Casimir bounds for a Heisenberg magnet on the infinite square lattice of coupled plaquettes

Site i has spin sᵢ and spin vector Sᵢ (ħ = 1), for which its name also stands. Letters name the sites of a cell, subscripts give the cell's coordinates, and H is the sum of h over all translations. Enclose the ground-state energy per cell, e₀, for
  (a) h = a₀₀·b₀₀ + c₀₀·d₀₀ + a₀₀·c₀₀ + b₀₀·d₀₀ + 4a₁₀·b₀₀ + 4c₁₀·d₀₀ + 4a₀₁·c₀₀ + 4b₀₁·d₀₀, with all spins 1
  (b) h = a₀₀·b₀₀ + c₀₀·d₀₀ + a₀₀·c₀₀ + b₀₀·d₀₀ + a₁₀·b₀₀ + c₁₀·d₀₀ + a₀₁·c₀₀ + b₀₁·d₀₀, with all spins 1
  (c) h = 3a₀₀·b₀₀ + 3c₀₀·d₀₀ + 3a₀₀·c₀₀ + 3b₀₀·d₀₀ + 4a₁₀·b₀₀ + 4c₁₀·d₀₀ + 4a₀₁·c₀₀ + 4b₀₁·d₀₀, with all spins 2

(a) Giving each term its own lowest eigenvalue, e₀ ≥ −40. Larger blocks can do better, and the addition of angular momenta solves some of them. Translates of a term count as the same term.

If the spins of two groups of sites add up to p ≥ q, the scalar product of their spin vectors is at least −q(p + 1). Allowing stars (a site with some of its neighbours), write h as the sum of the left sides in
  3a₁₁·(c₁₀ + b₀₁) ≥ −3·1·3 = −9
  b₀₁·(d₀₀ + a₀₁ + d₀₁ + a₁₁) ≥ −1·5 = −5
  c₁₀·(d₀₀ + a₁₀ + d₁₀ + a₁₁) ≥ −5
  3d₀₀·(c₁₀ + b₀₁) ≥ −9
The shared terms add up: 3 + 1 = 4 for a₀₁·c₀₀, a₁₀·b₀₀; 1 + 3 = 4 for b₀₁·d₀₀, c₁₀·d₀₀. So e₀ ≥ −28. Allowing bipartite blocks (two groups with every bond between them) gains nothing.

For an upper bound, take the state, repeated in every cell, with
  d₀₀ + a₁₁ (spin 2) and c₁₀ + b₀₁ (spin 2) coupled to spin 0, with scalar product −6
In a group of sites at its largest spin p, Sᵢ acts as sᵢ/p times the group's spin, and an inner bond gives sᵢsⱼ. A bond between separate factors of the state gives ⟨Sᵢᶻ⟩⟨Sⱼᶻ⟩. This gives ⟨h⟩ = 4·(−3/2) + 4·(−3/2) + 4·(−3/2) + 4·(−3/2) = −24.

Hence −28 ≤ e₀ ≤ −24, a gap of 17% of the trial energy's depth below the spectrum's mean (at 0).

(b) Term by term, e₀ ≥ −16.

Allowing stars, write h as the sum of the left sides in
  b₀₁·(d₀₀ + a₀₁ + d₀₁ + a₁₁) ≥ −5
  c₁₀·(d₀₀ + a₁₀ + d₁₀ + a₁₁) ≥ −5
So e₀ ≥ −10. Allowing bipartite blocks gains nothing.

For an upper bound, take the state, repeated in every cell, with
  a₀₀ᶻ = d₀₀ᶻ = −1, b₀₀ᶻ = c₀₀ᶻ = 1
This gives ⟨h⟩ = −1 − 1 − 1 − 1 − 1 − 1 − 1 − 1 = −8.

Hence −10 ≤ e₀ ≤ −8, a gap of 25% of the trial energy's depth below the spectrum's mean (at 0).

(c) Term by term, e₀ ≥ −168.

Allowing stars, write h as the sum of the left sides in
  a₁₁·(c₁₀ + b₀₁) ≥ −2·5 = −10
  3b₀₁·(d₀₀ + a₀₁ + d₀₁ + a₁₁) ≥ −3·2·9 = −54
  3c₁₀·(d₀₀ + a₁₀ + d₁₀ + a₁₁) ≥ −54
  d₀₀·(c₁₀ + b₀₁) ≥ −10
Here 1 + 3 = 4 for a₀₁·c₀₀, a₁₀·b₀₀; 3 + 1 = 4 for b₀₁·d₀₀, c₁₀·d₀₀. So e₀ ≥ −128. Allowing bipartite blocks gains nothing.

For an upper bound, take the state, repeated in every cell, with
  a₀₀ᶻ = d₀₀ᶻ = 2, b₀₀ᶻ = c₀₀ᶻ = −2
This gives ⟨h⟩ = 3·2·(−2) + 3·(−2)·2 + 3·2·(−2) + 3·(−2)·2 + 4·(−2)·2 + 4·2·(−2) + 4·(−2)·2 + 4·2·(−2) = −112.

Hence −128 ≤ e₀ ≤ −112, a gap of 14% of the trial energy's depth below the spectrum's mean (at 0).